Stability against breakup of charges (−1, +3, +1, −3) of masses (3, 2, 2, 1) in a plane

Four point charges move in a continuous plane, with H = Σ pᵢ²/2mᵢ + Σᵢ<ⱼ qᵢqⱼ/rᵢⱼ and ħ = 1. Particles 1 to 4 have charges −1, +3, +1, −3 and masses 3, 2, 2, 1. E is the bottom of the spectrum, at zero total momentum. Labels such as 12 name groups of particles. Is there a bound state, and by how much?

All bounds are rounded outwards (lower ones down, upper ones up), with T and the required −V rounded up. Percentages come from the printed numbers and, except the first trial function's, are rounded down.

By the HVZ theorem the continuum starts at the lowest breakup into two fragments. A trial energy proves binding only against lower bounds on those. A fragment with no attraction counts as 0, and a pair with attraction −g/r and ν = 1/mᵢ + 1/mⱼ has −2g²/ν. Triples are bounded below by a verified local energy (Barta) or by their pairs. Upper bounds come from Gaussians or from their own breakups. Rounded outwards:
12: g = 3, ν = 5/6, energy −21.6
13: g = 1, ν = 5/6, energy −2.4
24: g = 9, ν = 1.5, energy −108
34: g = 3, ν = 1.5, energy −12
123: [−21.631, −21.600], not shown to be below its pair 12
124: [−108.295, −108.007], at least 0.0064% below its pair 24
134: [−12.021, −12.000], not shown to be below its pair 34
234: [−108.427, −108.000], not shown to be below its pair 24

The breakups are:
fragments | their charges | energy
13 + 24 | 0, 0 | −110.4
124 + 3 | −1, +1 | [−108.295, −108.007]
234 + 1 | +1, −1 | [−108.427, −108.000]
12 + 34 | +2, −2 | −33.6
123 + 4 | +3, −3 | [−21.631, −21.600]
134 + 2 | −3, +3 | [−12.021, −12.000]
14 + 23 | −4, +4 | 0
The lowest is 13 + 24.

A first trial function is exp(−Σ aᵢⱼrᵢⱼ²), with a₁₂ = 0.14, a₁₃ = 2.2, a₂₄ = 57, a₃₄ = 0.042 and the rest zero. Its kinetic energy is Σaν ≈ (0.14 × 5/6 + 2.2 × 5/6 + 57 × 1.5 + 0.042 × 1.5) ≈ 87.5. Each ⟨1/r⟩ is √(2π/Ω), where Ω is the pair's resistance in a network of conductances aᵢⱼ: Ω₁₂ = 5.519, Ω₁₃ = 0.4480, Ω₁₄ = 5.529, Ω₂₃ = 5.761, Ω₂₄ = 0.01753, Ω₃₄ = 5.770. The potential energy is −3 × 1.067 − 3.745 + 3 × 1.066 + 3 × 1.044 − 9 × 18.93 − 3 × 1.044 ≈ −174.1. The total, about −86.6, is 22% short of −110.400.

Sums of such Gaussians, with every aᵢⱼ locally optimized as a random search adds terms, under a growing cap on their widths, give in ball arithmetic the upper bounds U. Margins are relative, and rounded down.
Gaussians | U | margin below −110.400 | seconds
1 | −86.6 | −21.6% | 0.07
3 | −108.4 | −1.82% | 0.3
8 | −110.1 | −0.272% | 0.6
20 | −110.353 | −0.0426% | 1.3
60 | −110.493 | 0.0842% | 3.0
200 | −110.524 | 0.112% | 13

U first passes −110.400 with 60 Gaussians. The system is bound, by at least 0.124. A separate splitting of H into triples gives E ≥ −112.33, so the binding energy is at most 1.93.

In the last trial state (⟨1/r⟩ is rounded so as to raise the energy, and ⟨r⟩ is uncertified):
pairs | qᵢqⱼ | ⟨1/r⟩ | ⟨r⟩ | ⟨r⟩ of the pair alone
12 | −3 | 2.6666 | 0.949 | 0.139
13 | −1 | 4.8353 | 0.409 | 0.417
14 | +3 | 2.3564 | 0.953 | –
23 | +3 | 2.0515 | 0.987 | –
24 | −9 | 23.879 | 0.0840 | 0.0833
34 | −3 | 2.1722 | 0.988 | 0.250
Its potential energy is thus V ≤ −221.03, and its kinetic energy is found to be T ≤ 3.7552/m₁ + 72.291/m₂ + 3.1358/m₃ + 71.560/m₄. For other masses the same state, best dilated, gives E ≤ −V²/(4T). That proves binding if it's below each breakup whose fragments don't have opposite charges, since a 1/r tail binds any that do. For example:
change | T | E ≤ | those breakups ≥ | verdict
m₁ × 0.8 | 110.84 | −110.19 | −110.19 (13 + 24) | undecided
m₁ × 1.25 | 110.28 | −110.75 | −110.61 (13 + 24) | bound
m₂ × 0.8 | 119.57 | −102.14 | −102.10 (13 + 24) | bound
m₂ × 1.25 | 103.30 | −118.23 | −118.12 (13 + 24) | bound
m₃ × 0.8 | 110.92 | −110.11 | −110.09 (13 + 24) | bound
m₃ × 1.25 | 110.22 | −110.81 | −110.73 (13 + 24) | bound
m₄ × 0.8 | 128.42 | −95.10 | −94.98 (13 + 24) | bound
m₄ × 1.25 | 96.214 | −126.94 | −127.02 (13 + 24) | undecided
At the original masses it's enough that −V ≥ 220.93 > √(4 × 110.53 × 110.400). The repulsions add up to at most 13.23 and can only raise thresholds, so they could all be 0.75% stronger.